When does a Dirac level dive? Critical couplings of the softened Coulomb field 3 ln(1 + 1/(3r))

In the continuum in three dimensions (ħ = c = 1, unit mass), the radial Dirac equations are G′ + κG/r = (1 + E − V)F and F′ − κF/r = (1 − E + V)G. Here V = −ζf, with f = 3 ln(1 + 1/(3r)). For κ = −1, 1 and −2, bound the ζ at which the lowest level reaches the lower continuum, E = −1. Errors are relative to that ζ.

Bounds are rounded outwards (lower ones down, upper ones up). Errors come from the printed numbers.

At E = −1, eliminating F leaves the form ∫[(G′ + κG/r)²/(ζf) + (2 − ζf)G²] dr, which is positive until the level dives. Completing the square with any y(r) gives ζ ≥ inf L, where L = (2 + y′ − 2κy/r)/((1 + y²)f). Setting the form to zero for a trial G, with averages in G², gives ζ ≤ (1 + √(1 + PK))/P, with P = ⟨f⟩ and K = ⟨(G′/G + κ/r)²/f⟩. From a simple start, and with coefficients from convex optimization, each step adds the term that does best and can be rounded and proved in interval arithmetic, with near ties going to the shorter formula. A few of the others, picked by rank, are compared with it, using unrounded and uncertified optima. The tables give L at a few radii, the lower bound's error, and the time to round and prove it. Errors are measured from the middle of a validated node count's interval.

Take κ = −1.
1. With y = 0.7, L = (2 + 1.4/r)/(1.49f) ≥ 1.99, tightest at r ≈ 0.30.
2. Adding ln(1 + 5r) removes 96% of the error. That gain would be 95% as large with r/(1 + r) and 46% with r/√(0.04 + r²). With y = 0.18 + 0.555 ln(1 + 5r), y′ + 2y/r = 0.36/r + 1.11 ln(1 + 5r)/r + 2.775/(1 + 5r) and L ≥ 2.324, tightest at r ≈ 0.14 and 0.59.
3. Adding e^(−2r) removes 59% of the error. That gain would be 89% as large with r/(1 + r²) and 19% with r/(0.01 + r²). With y = −0.26 + 0.789 ln(1 + 5r) + 0.412e^(−2r), y′ + 2y/r = −0.52/r + 0.789(2 ln(1 + 5r)/r + 5/(1 + 5r)) + 0.824(1/r − 1)e^(−2r) and L ≥ 2.333, tightest at r ≈ 0.13, 0.49 and 1.7.
4. Adding r/√(0.0025 + r²) removes 71% of the error. That gain would be 91% as large with e^(−20r) and 10% with r e^(−20r). With y = −0.37 + 0.79 ln(1 + 5r) + 0.413e^(−2r) + 0.10484r/√(0.0025 + r²), y′ + 2y/r = −0.74/r + 1.58 ln(1 + 5r)/r + 3.95/(1 + 5r) + 0.826(1/r − 1)e^(−2r) + 2.0968(3 + 800r²)/(1 + 400r²)^(3/2) and L ≥ 2.3374, tightest at r ≈ 0.12 and 0.47.
A node count gives 2.33921 < ζ < 2.33922.
step | L(0.05) | L(0.16) | L(0.36) | L(0.74) | L(2) | error | time
1 | 3.29 | 2.14 | 2.01 | 2.34 | 3.92 | 15% | 10 ms
2 | 2.453 | 2.326 | 2.329 | 2.327 | 2.479 | 0.65% | 60 ms
3 | 2.4114 | 2.3343 | 2.3340 | 2.3347 | 2.3354 | 0.27% | 0.2 s
4 | 2.3548 | 2.3384 | 2.3381 | 2.3395 | 2.3398 | 0.078% | 0.3 s
G = r e^(−3.2r) has P ≈ 1.98271 and K = ⟨3.2²/f⟩ ≈ 6.32119, so ζ ≤ 2.360 (0.89%). G = r^(3/2) e^(−5.8√r) has P ≈ 1.94390 and K = ⟨(0.5/r − 2.9/√r)²/f⟩ ≈ 5.97406, so ζ ≤ 2.3415 (0.098%).

Take κ = 1.
1. With y = −0.7, L = (2 + 1.4/r)/(1.49f) ≥ 1.99, tightest at r ≈ 0.30.
2. Adding 1/√r removes 89% of the error. That gain would be 98% as large with 1/(0.2 + r). With y = 0.76 − 0.82/√r, y′ − 2y/r = −1.52/r + 2.05/r^(3/2) and L ≥ 2.674, tightest at r ≈ 0.065 and 0.51.
3. Adding √r removes 76% of the error. That gain would be 94% as large with ln(1 + 2r). With y = 0.1 − 0.63/√r + 0.648√r, y′ − 2y/r = −0.2/r + 1.575/r^(3/2) − 0.972/√r and L ≥ 2.738, tightest at r ≈ 0.17 and 0.80.
A node count gives 2.75823 < ζ < 2.75824.
step | L(0.04) | L(0.13) | L(0.31) | L(0.66) | L(2) | error | time
1 | 3.71 | 2.25 | 2.00 | 2.26 | 3.92 | 28% | 8 ms
2 | 2.704 | 2.711 | 2.717 | 2.702 | 4.115 | 3.1% | 50 ms
3 | 2.960 | 2.744 | 2.750 | 2.742 | 2.886 | 0.73% | 0.1 s
G = r² e^(−4.5r) has P ≈ 1.60858 and K = ⟨(3/r − 4.5)²/f⟩ ≈ 7.28714, so ζ ≤ 2.840 (3.0%). G = r^(5/2) e^(−7.9√r) has P ≈ 1.58400 and K = ⟨(3.5/r − 3.95/√r)²/f⟩ ≈ 6.55429, so ζ ≤ 2.7612 (0.11%).

Take κ = −2.
1. With y = 0.8, L = (2 + 3.2/r)/(1.64f) ≥ 3.33, tightest at r ≈ 0.47.
2. Adding ln(1 + 5r) removes 97% of the error. That gain would be 98% as large with 1/(1 + r). With y = 0.165 + 0.498 ln(1 + 5r), y′ + 4y/r = 0.66/r + 1.992 ln(1 + 5r)/r + 2.49/(1 + 5r) and L ≥ 3.6261, tightest at r ≈ 0.19 and 0.70.
3. Adding e^(−2r) removes 77% of the error. That gain would be 99% as large with r/(1 + r²). With y = −0.1 + 0.6374 ln(1 + 5r) + 0.2543e^(−2r), y′ + 4y/r = −0.4/r + 0.6374(4 ln(1 + 5r)/r + 5/(1 + 5r)) + 0.5086(2/r − 1)e^(−2r) and L ≥ 3.6326, tightest at r ≈ 0.26 and 1.1.
A node count gives 3.634546 < ζ < 3.634547.
step | L(0.1) | L(0.27) | L(0.51) | L(0.91) | L(2) | error | time
1 | 4.71 | 3.50 | 3.34 | 3.59 | 4.75 | 8.4% | 10 ms
2 | 3.6738 | 3.6295 | 3.6288 | 3.6305 | 3.755 | 0.23% | 70 ms
3 | 3.6819 | 3.6327 | 3.6328 | 3.6327 | 3.6444 | 0.054% | 0.1 s
G = r² e^(−4.2r) has P ≈ 1.52667 and K = ⟨4.2²/f⟩ ≈ 13.1923, so ζ ≤ 3.667 (0.89%). G = r⁴ e^(−16r^(1/3)) has P ≈ 1.501006 and K = ⟨(2/r − 16/(3r^(2/3)))²/f⟩ ≈ 12.56763, so ζ ≤ 3.63551 (0.027%).

The local and trial bounds alone prove that κ = −1 dives before κ = 1, and prove that κ = 1 dives before κ = −2.